A two-dimensional donor with Rashba and Dresselhaus couplings, in an in-plane Zeeman field

In effective atomic units, H = ½p² + 0.25σ_xp_y − 0.75σ_yp_x − ½σ_x − 1/r, with Pauli matrices σ. The Rashba and Dresselhaus constants are 0.5 and −0.25, with x along [110]. Enclose E, the lowest level with even parity under x → −x combined with σ_x, in the 2D continuum.

Bounds, including intermediate ones, are rounded outwards (lower ones down, upper ones up), and each ε up to which W ≥ 0 is proved is rounded down. Gaps and percentages come from the printed numbers.

Without the attraction, H₀ has the lowest band ½p² − √((0.25p_y − 0.5)² + (0.75p_x)²). At its minimum the spin lies along the field, and the energy is E₀ = −0.25²/2 − 0.5 = −0.53125. Below, a label (m, spin) stands for its normalized projection on the mirror sector, so that m = 0 with ↑ has the spinor (|↑⟩ + |↓⟩)/√2.

Absorbing the coupling into a matrix gauge field costs at most (0.0625 + 0.5625)/2, so the diamagnetic inequality gives E ≥ −2 − 0.3125 − 0.5 = −2.8125. Giving 0.365p² to the attraction puts its lowest level in this sector, n = 1/2, at −2/0.73. Then the band of H₀ − 0.365p² starts at −0.75²/0.54 − 0.27·0.5²/1 ≥ −1.110. Together, E ≥ −3.850. From above, the trial function e^(−λr) with n, m, spin = 1/2, 0, ↑ has ⟨H⟩ = 0.5λ² − 2λ − 0.5, and λ = 2 gives E ≤ −2.5.

To prove E ≥ ε, show that H − ε has no negative eigenvalue. For a share t of the kinetic energy, write H − ε = [t(p² + λ²)/2 − 1/r] + W. The bracket is diagonal in the Sturmians, which are Coulomb functions with the common exponent λ and ⟨1/r⟩ = 1. Its entries are tλn − 1, with n = radial nodes + |m| + ½, so only the first few are negative. If W ≥ 0, then W ≥ WP(PWP)⁻¹PW for any projector P (Aronszajn), and with P on a few Sturmians that leaves a finite matrix. For one function φ, with w = ⟨s, Wφ⟩ on each Sturmian s, the determinant changes sign, so that one negative eigenvalue is lifted, if ⟨φ, Wφ⟩ + Σw²/(tλn − 1) < 0. Sturmians left out of a table have w = 0.

Take t = 0.63, λ = 2.5 and ε = −2.84. Then the band of H₀ − 0.315p² starts at −0.75²/0.74 − 0.37·0.5²/1 ≥ −0.85264. That is at least ε + tλ²/2 = −0.87125, so W ≥ 0. For the single Sturmian φ with n, m, spin = 1/2, 0, ↑,
  Wφ = [0.4625/r − 0.285 + 0.25σ_xp_y − 0.75σ_yp_x − ½σ_x]φ.
The table has each operator's element between s and φ at λ = 1. By scaling, w is their sum with the weights −0.285/2.5 = −0.114, 0.25, −0.75 and −0.5/2.5 = −0.2, plus 0.4625 for s = φ.
s (n, m, spin) | overlap | σ_xp_y | σ_yp_x | σ_x | w | tλn − 1 | w²/(tλn − 1)
1/2, 0, ↑ | 1/2 | 0 | 0 | 1/2 | 0.3055 | −0.2125 | −0.4392
3/2, 0, ↑ | −1/2 | 0 | 0 | −1/2 | 0.1570 | 1.3625 | 0.01809
3/2, 1, ↑ | 0 | √2/4 | √2/4 | 0 | −0.1768 | 1.3625 | 0.02294
3/2, 1, ↓ | 0 | √2/4 | −√2/4 | 0 | 0.3536 | 1.3625 | 0.09177
The last column and ⟨φ, Wφ⟩ = 0.3055 add up to −9.0e-4 < 0. That lifts the bracket's only negative entry, so E ≥ −2.84.

A mixture φ = Σ c·s does better, at t = 0.61, λ = 2.5 and ε = −2.76. Then the band of H₀ − 0.305p² starts at −0.75²/0.78 − 0.39·0.5²/1 ≥ −0.81866. That covers ε + tλ²/2 = −0.85375. With ⟨X⟩ for ⟨s, Xφ⟩ at λ = 2.5,
  w = ⟨s, Wφ⟩ = 0.975·n·c − 0.365⟨1⟩ + 0.25⟨σ_xp_y⟩ − 0.75⟨σ_yp_x⟩ − 0.5⟨σ_x⟩.
s (n, m, spin) | c | ⟨1⟩ | ⟨σ_xp_y⟩ | ⟨σ_yp_x⟩ | ⟨σ_x⟩ | w | tλn − 1 | w²/(tλn − 1)
1/2, 0, ↑ | 15 | 3.200 | −0.3536 | 1.061 | 3.200 | 3.660 | −0.2375 | −56.40
3/2, 0, ↑ | −1 | −3.600 | 0 | 0 | −3.600 | 1.652 | 1.2875 | 2.120
3/2, 1, ↑ | 1 | 0.60000 | 5.3033 | 5.3033 | −1.2000 | −0.8082 | 1.2875 | 0.5073
3/2, 1, ↓ | −2 | −1.200 | 5.303 | −5.303 | 0.6000 | 2.516 | 1.2875 | 4.917
5/2, 0, ↑ | 0 | 0.40000 | 0.35355 | −1.0607 | 0.40000 | 0.5379 | 2.8125 | 0.10
5/2, 1, ↑ | 0 | −0.34641 | −0.61237 | −0.61237 | 0.69282 | 0.08621 | 2.8125 | 0.0026
5/2, 1, ↓ | 0 | 0.6928 | −0.6124 | 0.6124 | −0.3464 | −0.6921 | 2.8125 | 0.17
5/2, 2, ↑ | 0 | 0 | −1.732 | −1.732 | 0 | 0.8660 | 2.8125 | 0.27
5/2, 2, ↓ | 0 | 0 | 0.8660 | −0.8660 | 0 | 0.8660 | 2.8125 | 0.27
Here Σ cw = 47.41 and the last column sums to −48.04. Their total is negative, so E ≥ −2.76.

Now P takes all Sturmians with n ≤ N. The upper bound is Rayleigh–Ritz's in the same shells, with its own λ, and both are checked in interval arithmetic.
N | functions | λ | t | lower | upper | gap/binding | seconds, given λ
1/2 | 1 | 2.4 | 0.66 | −2.837 | −2.50 | 0.15 | 0.009
3/2 | 4 | 2.3 | 0.67 | −2.7436 | −2.7331 | 0.0048 | 0.009
5/2 | 9 | 2.3 | 0.676 | −2.741610 | −2.74113 | 2.2e-4 | 0.01
9/2 | 25 | 2.3 | 0.67 | −2.74151147 | −2.74151098 | 2.2e-7 | 0.01
The binding energy obeys 2.21026098 ≤ E₀ − E ≤ 2.21026147, and relative gaps use its lower end. The earlier lower bounds fall short of the best upper one by 3.2% (diamagnetic inequality), 50% (shared kinetic energy), 4.5% (one-function projection) and 0.84% (mixture).

Perturbation theory from −2 adds −0.5 at first order, and −0.3125 (|m| = 1) at second order. Its total, −2.8125, is below the best lower bound by 3.2% of the binding energy.

At N = 5/2 and λ = 2.3, a small t leaves more Sturmians with tλn < 1, and a large t makes W ≥ 0 fail sooner:
t | 1/(tλ) | W ≥ 0 is proved up to ε = | lower
0.07 | 6.21 | −0.721 | none found
0.2 | 2.17 | −1.081 | −2.7455
0.4 | 1.09 | −1.677 | −2.74226
0.676 | 0.643 | −2.738 | −2.741610
0.83 | 0.524 | −3.893 | −3.90

The best Ritz function's moments (uncertified), with the first trial's in brackets, are ⟨1/r⟩ ≈ 4.09 (4.00), ⟨r⟩ ≈ 0.483 (0.500), ⟨σ_xp_y⟩ ≈ −0.222 (0), ⟨σ_yp_x⟩ ≈ 0.578 (0) and ⟨σ_x⟩ ≈ 0.901 (1.00). The weights of abs(m) = 0, 1 and 2 are 0.9399, 0.0585 and 0.0016.

Varying the Zeeman field:
Zeeman field | E₀ | binding at least | at most
0 | −9/32 | 2.0257 | 2.0258
0.25 | −0.34375 | 2.1759 | 2.1760
0.5 | −0.53125 | 2.2102 | 2.2103
1 | −33/32 | 2.1706 | 2.1707
2 | −65/32 | 2.1249 | 2.1250
So the binding energy isn't monotonic in it.

The sector's lowest level of H + gσ_x is concave in g, and its slope is the mean ⟨σ_x⟩. So the chords between lower bounds at ±g and E ≤ −2.74151098 enclose that mean.
g | lower at g | lower at −g | mean ≥ | ≤
0.1 | −2.65189924 | −2.83210001 | 0.8961 | 0.9059
0.01 | −2.73250391 | −2.75052878 | 0.9007 | 0.9018
0.002 | −2.73970918 | −2.74331416 | 0.90090 | 0.90159